A ground-state mean from energy bounds: the transverse-field Ising model on an infinite decorated chain of three sites per cell

Each site has a spin ½ with Pauli matrices X, Y, Z, and a string is a product of these. H is the sum of h over all shifts of the site numbers by multiples of 3. Its ground-state energy is e₀ for each copy of h. Enclose ⟨O⟩ in any ground state that those shifts leave unchanged, for
  (a) h = −2Z₁Z₂ − 2Z₁Z₃ − 2Z₁Z₄ − 2Z₁Z₅ − 2Z₃Z₄ − 2Z₃Z₆ − X₁ − 2X₂ − 2X₃
    O = Z₁Z₂ + Z₁Z₃ + Z₁Z₄ + Z₁Z₅ + Z₃Z₄ + Z₃Z₆
  (b) h = −Z₁Z₂ − Z₁Z₃ − Z₁Z₄ − Z₁Z₅ − Z₃Z₄ − Z₃Z₆ − X₁ − X₂ − X₃
    O = X₃
  (c) h = −3Z₁Z₂ − 3Z₁Z₃ − 3Z₁Z₄ − 3Z₁Z₅ − 3Z₃Z₄ − 3Z₃Z₆ − X₁ − X₂ − X₃
    O = Z₁Z₂ + Z₁Z₃ + Z₁Z₄ + Z₁Z₅ + Z₃Z₄ + Z₃Z₆

Bounds are rounded outwards (lower ones down, upper ones up). Percentages come from the rounded numbers as printed.

(a) For an upper bound, take these blocks side by side (unnormalized, with Z = 1 on ↑), repeated every three sites:
  |↑⟩ + 4|↓⟩ on site 2, with ⟨X₂⟩ = 8/17, ⟨Z₂⟩ = −15/17
  |↑↓⟩ + 7|↓↓⟩ on sites 3 and 4, with ⟨X₃⟩ = 7/25, ⟨Z₃⟩ = −24/25, ⟨X₄⟩ = 0, ⟨Z₄⟩ = −1, ⟨Z₃Z₄⟩ = 24/25
A term's mean is the product of its parts' means in the blocks. This gives ⟨h⟩ = −2·(−1)·(−15/17) − 2·(−1)·(−24/25) − 2·(−1)·(−1) − 2·(−1)·(−15/17) − 2·(24/25) − 2·(−24/25)·(−24/25) − 2·(8/17) − 2·(7/25) ≤ −12.7137.

From here on, consider only states that H's shifts leave unchanged, so that a string and its shifts have the same mean. If K = h + λO has ⟨K⟩ ≥ L in every such state, then in a ground state λ⟨O⟩ is at least L minus the trial energy.

For λ = 1, K = −Z₁Z₂ − Z₁Z₃ − Z₁Z₄ − Z₁Z₅ − Z₃Z₄ − Z₃Z₆ − X₁ − 2X₂ − 2X₃. On any set of mutually anticommuting strings P, Σ⟨P⟩² ≤ 1, because the operator Σ⟨P⟩P has the mean Σ⟨P⟩² and squares to that same number. These inequalities can be added with weights. The weighted sets
  3 × {Z₁Z₂, X₂}
  1 × {Z₁Z₃, X₁}
  2 × {Z₁Z₃, X₃}
  3 × {Z₁Z₄, X₁}
  3 × {Z₃Z₄, X₃}
  3 × {Z₁Z₅, X₅}
  3 × {Z₃Z₆, X₃}
add up to 3⟨Z₁Z₂⟩² + 3⟨Z₁Z₃⟩² + 3⟨Z₁Z₄⟩² + 3⟨Z₁Z₅⟩² + 3⟨Z₃Z₄⟩² + 3⟨Z₃Z₆⟩² + 4⟨X₁⟩² + 6⟨X₂⟩² + 8⟨X₃⟩² ≤ 18. By Cauchy–Schwarz, with each squared coupling divided by its coefficient in that sum,
  ⟨K⟩² ≤ 18·(1/3 + 1/3 + 1/3 + 1/3 + 1/3 + 1/3 + 1/4 + 4/6 + 4/8) = 123/2,
so ⟨O⟩ ≥ (−√(123/2) + 12.7137) ≥ 4.871.

For λ = −3, K = −5Z₁Z₂ − 5Z₁Z₃ − 5Z₁Z₄ − 5Z₁Z₅ − 5Z₃Z₄ − 5Z₃Z₆ − X₁ − 2X₂ − 2X₃. The weighted sets
  1 × {Z₁Z₂, X₂}
  1 × {Z₁Z₃, X₃}
  1 × {Z₁Z₄, X₁}
  1 × {Z₃Z₄, X₃}
  1 × {Z₁Z₅, X₅}
  1 × {Z₃Z₆, X₃}
add up to ⟨Z₁Z₂⟩² + ⟨Z₁Z₃⟩² + ⟨Z₁Z₄⟩² + ⟨Z₁Z₅⟩² + ⟨Z₃Z₄⟩² + ⟨Z₃Z₆⟩² + ⟨X₁⟩² + 2⟨X₂⟩² + 3⟨X₃⟩² ≤ 6. By Cauchy–Schwarz,
  ⟨K⟩² ≤ 6·(25 + 25 + 25 + 25 + 25 + 25 + 1 + 4/2 + 4/3) = 926,
so ⟨O⟩ ≤ (√926 − 12.7137)/3 ≤ 5.906.

Hence 4.871 ≤ ⟨O⟩ ≤ 5.906, which is 8.6% of [−6, 6]. Numerically (uncertified, on a ring of 12 sites) ⟨O⟩ ≈ 5.641.

(b) For an upper bound, take these blocks side by side, repeated every three sites:
  |↑⟩ + 4|↓⟩ on site 2, with ⟨X₂⟩ = 8/17, ⟨Z₂⟩ = −15/17
  |↑↓⟩ + |↓↑⟩ + 7|↓↓⟩ on sites 3 and 4, with ⟨X₃⟩ = ⟨X₄⟩ = 14/51, ⟨Z₃⟩ = ⟨Z₄⟩ = −49/51, ⟨Z₃Z₄⟩ = 47/51
This gives ⟨h⟩ = −(−49/51)·(−15/17) − (−49/51)·(−49/51) − (−49/51)·(−49/51) − (−49/51)·(−15/17) − 47/51 − (−49/51)·(−49/51) − 14/51 − 8/17 − 14/51 = −5554/867 ≤ −6.4059.

For λ = 1, K = −Z₁Z₂ − Z₁Z₃ − Z₁Z₄ − Z₁Z₅ − Z₃Z₄ − Z₃Z₆ − X₁ − X₂. The weighted sets
  1 × {Z₁Z₂, X₂}
  1 × {Z₁Z₃, X₁}
  1 × {Z₁Z₄, X₁}
  1 × {Z₃Z₄, X₄}
  1 × {Z₁Z₅, X₅}
  1 × {Z₃Z₆}
add up to ⟨Z₁Z₂⟩² + ⟨Z₁Z₃⟩² + ⟨Z₁Z₄⟩² + ⟨Z₁Z₅⟩² + ⟨Z₃Z₄⟩² + ⟨Z₃Z₆⟩² + 3⟨X₁⟩² + 2⟨X₂⟩² ≤ 6. By Cauchy–Schwarz,
  ⟨K⟩² ≤ 6·(1 + 1 + 1 + 1 + 1 + 1 + 1/3 + 1/2) = 41,
so ⟨O⟩ ≥ (−√41 + 6.4059) ≥ 0.002.

For λ = −2, K = −Z₁Z₂ − Z₁Z₃ − Z₁Z₄ − Z₁Z₅ − Z₃Z₄ − Z₃Z₆ − X₁ − X₂ − 3X₃. The weighted sets
  4 × {Z₁Z₂, X₂}
  5 × {Z₁Z₃, X₃}
  4 × {Z₁Z₄, X₁}
  5 × {Z₃Z₄, X₃}
  2 × {Z₁Z₅, X₁}
  2 × {Z₁Z₅, X₅}
  5 × {Z₃Z₆, X₃}
add up to 4⟨Z₁Z₂⟩² + 5⟨Z₁Z₃⟩² + 4⟨Z₁Z₄⟩² + 4⟨Z₁Z₅⟩² + 5⟨Z₃Z₄⟩² + 5⟨Z₃Z₆⟩² + 6⟨X₁⟩² + 6⟨X₂⟩² + 15⟨X₃⟩² ≤ 27. By Cauchy–Schwarz,
  ⟨K⟩² ≤ 27·(1/4 + 1/5 + 1/4 + 1/4 + 1/5 + 1/5 + 1/6 + 1/6 + 9/15) = 1233/20,
so ⟨O⟩ ≤ (√(1233/20) − 6.4059)/2 ≤ 0.723.

Hence 0.002 ≤ ⟨O⟩ ≤ 0.723, which is 36% of [−1, 1]. Numerically ⟨O⟩ ≈ 0.250.

(c) For an upper bound, take the uniform mixture with Z₁Z₂ = Z₁Z₃ = Z₃Z₄ = 1, repeated every three sites. Only products of the fixed strings have nonzero means, so ⟨Z₁Z₄⟩ = ⟨Z₁Z₅⟩ = ⟨Z₃Z₆⟩ = 1, ⟨X₁⟩ = ⟨X₂⟩ = ⟨X₃⟩ = 0. This gives ⟨h⟩ = −3 − 3 − 3 − 3 − 3 − 3 = −18.

For λ = 3/2, K = −(3/2)Z₁Z₂ − (3/2)Z₁Z₃ − (3/2)Z₁Z₄ − (3/2)Z₁Z₅ − (3/2)Z₃Z₄ − (3/2)Z₃Z₆ − X₁ − X₂ − X₃. The weighted sets
  1 × {Z₁Z₂, X₂}
  1 × {Z₁Z₃, X₁}
  1 × {Z₁Z₄, X₁}
  1 × {Z₃Z₄, X₃}
  1 × {Z₁Z₅, X₅}
  1 × {Z₃Z₆, X₃}
add up to ⟨Z₁Z₂⟩² + ⟨Z₁Z₃⟩² + ⟨Z₁Z₄⟩² + ⟨Z₁Z₅⟩² + ⟨Z₃Z₄⟩² + ⟨Z₃Z₆⟩² + 2⟨X₁⟩² + 2⟨X₂⟩² + 2⟨X₃⟩² ≤ 6. By Cauchy–Schwarz,
  ⟨K⟩² ≤ 6·((9/4)/1 + (9/4)/1 + (9/4)/1 + (9/4)/1 + (9/4)/1 + (9/4)/1 + 1/2 + 1/2 + 1/2) = 90,
so ⟨O⟩ ≥ (−√90 + 18)/(3/2) ≥ 5.675.

From above we keep the trivial ⟨O⟩ ≤ 6.

Hence 5.675 ≤ ⟨O⟩ ≤ 6.000, which is 2.7% of [−6, 6]. Numerically ⟨O⟩ ≈ 5.949.